⁵⁷Fe in the f7/2–p3/2 shell model with pairing and quadrupole forces, spin 1/2

⁵⁷Fe is modelled as six protons and eleven neutrons outside an inert ⁴⁰Ca core, in the finite basis of the orbits 0f7/2 and 1p3/2 at ε = 0 and 2.1 MeV. They interact only through isovector pairing of time-reversed states, with G = 0.3 MeV (so that a J = 0 pair in one orbit gains (j + ½)G), and the force −0.12 MeV·(r₁r₂/b²)² P₂(cos θ₁₂) between distinct nucleons, for oscillator orbitals of length b. Bound E, the lowest of the 52 levels with spin I = 1/2.

After allowing for any numerical error, bounds are rounded outwards (lower ones down, upper ones up). Gaps come from the printed numbers.

Diagonal elements of the interaction V, in MeV:
f7/2–f7/2, J = 0…7: −1.78, −0.47, −0.27, −0.03, 0.19, 0.30, 0.19, −0.27
f7/2–p3/2, J = 2…5: −0.33, 0.05, 0.49, −0.59 (T = 0) and −0.36, 0.18, 0.12, 0.27 (T = 1)
p3/2–p3/2, J = 0…3: −1.09, −0.10, 0.29, −0.10
Between J = 0 pairs in f7/2, p3/2, V ≈ [−1.78, −1.46; −1.46, −1.09].

Average over all determinants of protons (f7/2)⁶, neutrons (f7/2)⁸ (p3/2)³. Pair counts times means of the unrounded V, isospin 0 then 1, are 27·(−0.0643) + 64·0.0398 for f7/2–f7/2, 9·(−0.1080) + 33·0.1080 for f7/2–p3/2 and 3·0.0620 for p3/2–p3/2. With Σε = 6.3, this centroid, taken without regard to spin, is 9.89.

H is the sum over 136 pairs of V + (ε₁ + ε₂)/16, whose lowest eigenvalues, with their (J, T), are at least −2.837 (0, 1), −0.775 (1, 0), −0.708 (5, 0) and −0.689 (2, 1). So E ≥ 136·(−2.837) ≥ −385.84. By Sasaki's bound one pair state holds at most (17 − 1)/2 = 8 pairs, so filling the multiplets gives E ≥ 24·(−2.837) + 24·(−0.775) + 88·(−0.708) ≥ −149.00.

Minimizing ⟨H⟩ over two-body density matrices that obey necessary conditions gives a lower bound. Coupled to good angular momentum, the matrix has 30 entries, with ⟨I²⟩ = 3/4 and ⟨T²⟩ ≥ 35/4. D, Q and G require ⟨O†O⟩ ≥ 0 for O = aa, a†a† and a†a, and T1 and T2 require ⟨O†O + OO†⟩ ≥ 0 for a†a†a† and a†a†a, in blocks labelled by the rank and isospin of O. Where a row's optimum clearly violates a block not yet imposed, one is named. The last row gives up isospin averaging, to fix exactly Z = 6 valence protons.
conditions | blocks, largest size | E ≥ | gap | violated eigenvalue | time
D | 12, 3 | −211.64 | 16811% | G(1, 0): −14 | 10 ms
DQ | 24, 3 | −23.85 | 2476% | G(1, 0): −2.5 | 20 ms
DG | 28, 4 | −4.34 | 986% | Q(3, 0): −0.30 | 30 ms
DQG | 40, 4 | 2.11 | 494% | T2(5/2, 1/2): −0.10 | 40 ms
+T1 | 58, 12 | 2.11 | 494% | T2(5/2, 1/2): −0.10 | 90 ms
+T2 | 79, 34 | 3.69 | 373% | – | 0.3 s
+sharp Z | 86, 68 | 6.05 | 193% | – | 2 s
From above, diagonalization (1,036 states, 0.4 s) gives 8.58. So 6.05 ≤ E ≤ 8.58 MeV, with the lower bound from the +sharp Z row, whose own certificate isn't printed. Gaps to that upper bound are shares of 1.31 MeV, the trial state's gain below the centroid.

In the trial state, the DQG certificate's squares make up its gap of 6.47 MeV (G 52%, Q 48%). Of its 16 G blocks, these matter most. Listed, from unrounded values, are the lowest eigenvalue at the DQ optimum, the MeV lost if the block is dropped, its squares' value in the trial state, and the main transitions in its leading square.
block | eigenvalue | loss | value | transitions
(3, 0) | −2.47 | 2.7 | 1.68 | 43% p3/2→f7/2, 37% f7/2→f7/2, 14% p3/2→p3/2
(5, 0) | −0.69 | 1.8 | 0.95 | 74% p3/2→f7/2, 19% f7/2→p3/2, 7% f7/2→f7/2
(1, 0) | −2.47 | 0.50 | 0.49 | 75% f7/2→f7/2, 25% p3/2→p3/2
(2, 0) | −0.70 | 0.10 | 0.14 | 60% p3/2→f7/2, 20% f7/2→f7/2, 12% p3/2→p3/2
(4, 0) | −0.69 | 0.021 | 0.07 | 85% p3/2→f7/2, 10% f7/2→f7/2, 5% f7/2→p3/2

The orbits' occupations (uncertified), and the number of pairs in the fullest J = 0 isotriplet:
optimum | f7/2 | p3/2 | pairs
DQ | 13.00 | 4.00 | 15.08
DQG | 12.91 | 4.09 | 3.50
+T1 | 12.91 | 4.09 | 3.50
+T2 | 13.12 | 3.88 | 3.18
diagonalization | 13.25 | 3.75 | 2.25

With ⟨H⟩ ≤ 8.58 added, the last rung proves that the lowest state has, on average, 11.52 to 14.01 nucleons in f7/2 and 2.99 to 5.48 in p3/2.